Temple and Lehmann bounds for a sum of two powers in the d wave

In the continuum in three dimensions, H = −∇² + V(r) (ħ = 1, mass ½), with V(r) = r^(3/2) + 0.2√r. Bound the lowest level E with ℓ = 2, using N-term polynomials in r times r³ e^(−1.5r) or in r² times r³ e^(−0.35r²) as reduced radial functions. Errors are relative to the kinetic energy.

Bounds are rounded outwards (lower ones down, upper ones up), and Temple's parameter ρ is rounded down. Errors and the gap come from the printed numbers.

Temple's bound, E ≥ ⟨H⟩ − σ²/(ρ − ⟨H⟩) with σ² = ⟨H²⟩ − ⟨H⟩², follows from (H − E)(H − ρ) ≥ 0. It needs a ρ above ⟨H⟩ and no higher than the rest of this sector's spectrum. Interval arithmetic shows V + 6/r² ≥ 26.7311 + 0.126144/sinh²(0.15r) − 25.699275 sech²(0.15r). That Pöschl–Teller potential, a constant plus α²s(s − 1)/sinh²(αr) − α²b(b + 1) sech²(αr) with α = 0.15, s = 2.92 and b = 33.3, adds −α²(b − s − 2n)² to that constant for n nodes. It therefore has its second level at 26.7311 − (0.15·28.38)² ≈ 8.609, so take ρ = 8.6. For reference, node counting gives 5.99529622 < E < 5.99529623, with a kinetic energy near 2.49. The tables give the N-term Ritz upper bound, that state's variance and Temple bound, and Lehmann's lower bound. Brackets give errors from the middle of the node count's interval.

For u = r³ e^(−1.5r), Hu/u = 9/r − 2.25 + 0.2√r + r^(3/2). ⟨1/r⟩ = 1/2 = 0.5, ⟨√r⟩ = 1001√3 √π/2048 ≈ 1.50051 and ⟨r^(3/2)⟩ = 5005√3 √π/4096 ≈ 3.75128, so ⟨H⟩ ≈ 6.30138. The square is 81/r² − 40.5/r + 3.6/√r + 5.0625 + 17.1√r + 0.04r − 4.5r^(3/2) + 0.4r² + r³, so ⟨H²⟩ ≈ 24.300000 − 20.250000 + 2.493160 + 5.062500 + 25.658768 + 0.093333 − 16.880768 + 2.488889 + 18.666667 ≈ 41.6325 and σ² ≈ 1.9251. Temple subtracts 1.9251/2.2986 ≈ 0.8375.
With u normalized and ru added, the matrices of 1, H and H² are S ≈ [[1, 2.33333], [2.33333, 6.22222]], H ≈ [[6.30138, 15.1289], [15.1289, 43.7831]] and G ≈ [[41.6325, 103.09], [103.09, 332.537]]. From the unrounded entries, Ritz's equation is λ² − 15.9303λ + 60.4422 ≈ 0. Lehmann's bound, the best Temple bound in the span, is the root below ρ of det(G − ρH − λ(H − ρS)), here λ² − 21.5322λ + 87.7960 ≈ 0.
N | Ritz | its σ² | its Temple bound | Lehmann
1 | 6.31 (13%) | 1.93 | 5.46 (21%) | 5.46 (21%)
2 | 6.233 (9.5%) | 2.07 | 5.35 (26%) | 5.46 (21%)
3 | 6.090 (3.8%) | 0.779 | 5.77 (9.0%) | 5.895 (4.0%)
4 | 6.0095 (0.57%) | 0.232 | 5.919 (3.1%) | 5.958 (1.5%)
6 | 6.0013 (0.24%) | 0.1046 | 5.961 (1.4%) | 5.9853 (0.40%)
8 | 5.99583 (0.021%) | 0.0195 | 5.9883 (0.28%) | 5.9921 (0.13%)
At N = 8 (70 ms), the Ritz state's innermost 1% of probability carries 75% of σ², and its outermost 1% carries 8%.

For u = r³ e^(−0.35r²), Hu/u = 4.9 + 0.2√r + r^(3/2) − 0.49r². ⟨√r⟩ ≈ 1.4550070, ⟨r^(3/2)⟩ ≈ 3.2575961 and ⟨r²⟩ = 5, so ⟨H⟩ ≈ 5.9985975. The square is 24.01 + 1.96√r + 0.04r + 9.8r^(3/2) − 4.402r² − 0.196r^(5/2) + r³ − 0.98r^(7/2) + 0.2401r⁴, so ⟨H²⟩ ≈ 24.0100000 + 2.8518137 + 0.0863149 + 31.9244419 − 22.0100000 − 1.5277574 + 12.3307069 − 19.3826968 + 7.7175000 ≈ 36.000323 and σ² ≈ 0.017151. Temple subtracts 0.017151/2.6014 ≈ 0.006593.
Adding r²u gives S ≈ [[1, 5], [5, 32.1429]], H ≈ [[5.9986, 30.0872], [30.0872, 212.665]] and G ≈ [[36.0003, 181.396], [181.396, 1448.3]]. From the unrounded entries, Ritz's equation is λ² − 14.644776λ + 51.863701 ≈ 0. Lehmann's is λ² − 15.74620λ + 58.44760 ≈ 0.
N | Ritz | its σ² | its Temple bound | Lehmann
1 | 5.9986 (0.13%) | 0.01715 | 5.9920 (0.13%) | 5.9920 (0.13%)
2 | 5.99813 (0.11%) | 0.0158 | 5.9920 (0.13%) | 5.9921 (0.13%)
3 | 5.995493 (0.0079%) | 0.00181 | 5.99479 (0.020%) | 5.99495 (0.014%)
4 | 5.995354 (0.0023%) | 0.000674 | 5.99509 (0.0083%) | 5.99510 (0.0079%)
6 | 5.9953013 (0.00020%) | 0.0000921 | 5.995265 (0.0013%) | 5.995266 (0.0012%)
8 | 5.99529712 (0.000036%) | 0.0000222 | 5.9952885 (0.00031%) | 5.9952886 (0.00031%)
At N = 8 (0.1 s), the Ritz state's innermost 1% of probability carries 47% of σ², and its outermost 1% carries 15%. The node count's ρ = 8.63 would take Lehmann's bound to 5.9952888 (0.00030%).

With ρ = 8.6, the tables give at best 5.9952886 ≤ E ≤ 5.99529712, a gap of 0.00034%.